Hydrogen in a three-quarter ball: hypervirial bounds

In atomic units, H = −½∇² − 1/r acts in the 3D continuum region r < 1.5, 0 < φ < 3π/2, with ψ = 0 at r = 1.5 and ψ = 0 on the flat part of the boundary. The wave function is regular at r = 0. Use moments of the density to locate E, the second level with the angular factor (sin θ)^(2/3) sin(2φ/3), and its force on the wall at r = R = 1.5, meaning −∂E/∂R at fixed potential. Levels are counted within that sector.

Bounds, including intermediate ones, are rounded outwards (lower ones down, upper ones up). Gaps come from the printed numbers.

With r = 1.5x and e = 4.5E, u = r × (radial function) obeys −u″ + Qu = eu, where Q = (10/9)/x² − 3/x. Let ∫u² dx = 1 and w = u′(1)². For g(0) = 0, the commutator with g∂ + ∂g gives ⟨Dg⟩ = g(1)w, where Dg = ½g‴ + 2(e − Q)g′ − Q′g. So
  g = x: w = 2e + 3⟨1/x⟩
  g = x²: w = 4e⟨x⟩ − (20/9)⟨1/x⟩ + 9
  g = x³: w = 6e⟨x²⟩ − 13/9 + 15⟨x⟩
  g = x⁴: w = 8e⟨x³⟩ + (16/3)⟨x⟩ + 21⟨x²⟩
  g = x⁵: w = 10e⟨x⁴⟩ + (190/9)⟨x²⟩ + 27⟨x³⟩
  g = x⁶: w = 12e⟨x⁵⟩ + (440/9)⟨x³⟩ + 33⟨x⁴⟩
  g = x⁷: w = 14e⟨x⁶⟩ + (275/3)⟨x⁴⟩ + 39⟨x⁵⟩
  g = x⁸: w = 16e⟨x⁷⟩ + (1372/9)⟨x⁵⟩ + 45⟨x⁶⟩
If Dg > 0 inside and g(1) ≤ 0, the two sides have opposite signs, so no level has that e. Dg is linear in e, so checking two energies excludes all between. The windows below are placed knowing the levels, from local-energy bounds.

g = x + x² − 121x³ + 536x⁴ − 898x⁵ + 659x⁶ − 178x⁷ has g(1) = 0 and
  x·Dg = e(2x + 4x² − 726x³ + 4288x⁴ − 8980x⁵ + 7908x⁶ − 2492x⁷) + 7/9 + (1654/9)x + (3131/3)x² − (69316/9)x³ + (71746/9)x⁴ + (16291/3)x⁵ − 6942x⁶.
At e = 19 that is 7/9 + (1996/9)x + (3359/3)x² − (193462/9)x³ + (804994/9)x⁴ − (495569/3)x⁵ + 143310x⁶ − 47348x⁷, which stays above 0.54 on 0 < x < 1, coming closest near x = 0.40.
At e = 26 that is 7/9 + (2122/9)x + (3443/3)x² − (239200/9)x³ + (1075138/9)x⁴ − (684149/3)x⁵ + 198666x⁶ − 64792x⁷, which stays above 0.45 on 0 < x < 1, coming closest near x = 0.74.
This excludes 19 ≤ e ≤ 26.

g = x − 9x² + 111x³ − 1024x⁴ + 4056x⁵ − 7931x⁶ + 8187x⁷ − 4298x⁸ + 907x⁹ has g(1) = 0 and
  x·Dg = e(2x − 36x² + 666x³ − 8192x⁴ + 40560x⁵ − 95172x⁶ + 114618x⁷ − 68768x⁸ + 16326x⁹) + 23 − (724/3)x − (11389/3)x² + (192368/3)x³ − (2504032/9)x⁴ + 488752x⁵ − (3023219/9)x⁶ + (171266/9)x⁷ + 46257x⁸.
At e = 28 that is 23 − (556/3)x − (14413/3)x² + (248312/3)x³ − (4568416/9)x⁴ + 1624432x⁵ − (27006563/9)x⁶ + (29055002/9)x⁷ − 1879247x⁸ + 457128x⁹, which stays above 0.94 on 0 < x < 1, coming closest near x = 0.49.
At e = 38 that is 23 − (496/3)x − (15493/3)x² + (268292/3)x³ − (5305696/9)x⁴ + 2030032x⁵ − (35572043/9)x⁶ + (39370622/9)x⁷ − 2566927x⁸ + 620388x⁹, which stays above 0.25 on 0 < x < 1, coming closest near x = 0.30.
This excludes 28 ≤ e ≤ 38.

Local-energy bounds show that the second level is the only one between e = 38 and 72, with the next Δ ≈ 54.9 higher. For each degree of g, linear programs extend chains of excluded windows inwards from those two values until the steps become small, each aimed part of the way to the known level and checked exactly. On what is left, any g with g(1) = 1 puts w between the extremes of Dg.
degree | new windows | e ≥ | e ≤ | gap/Δ | w ≥ | w ≤ | seconds
4 | 0 | 38 | 72 | 0.62 | – | – | 0.05
6 | 0 | 38 | 72 | 0.62 | – | – | 0.07
8 | 0 | 38 | 72 | 0.62 | – | – | 0.09
10 | 5 | 42 | 72 | 0.55 | – | – | 0.2
12 | 15 | 44.2 | 45.8 | 0.029 | 96.2 | 99.3 | 0.6
14 | 16 | 44.92 | 45.07 | 0.0027 | 97.60 | 97.88 | 0.8
16 | 16 | 44.9638 | 44.9725 | 1.6e-4 | 97.686 | 97.704 | 1
The best of these give 9.9919 ≤ E ≤ 9.9939, and the force w/(2R³) = w/6.75 lies between 14.4720 and 14.4747.

The eigenfunction has e ≈ 44.97, ⟨1/x⟩ ≈ 2.586, ⟨x⟩ ≈ 0.5250 and ⟨x²⟩ ≈ 0.3383 (uncertified), so the first relation reads w ≈ 89.94 + 7.76 ≈ 97.7.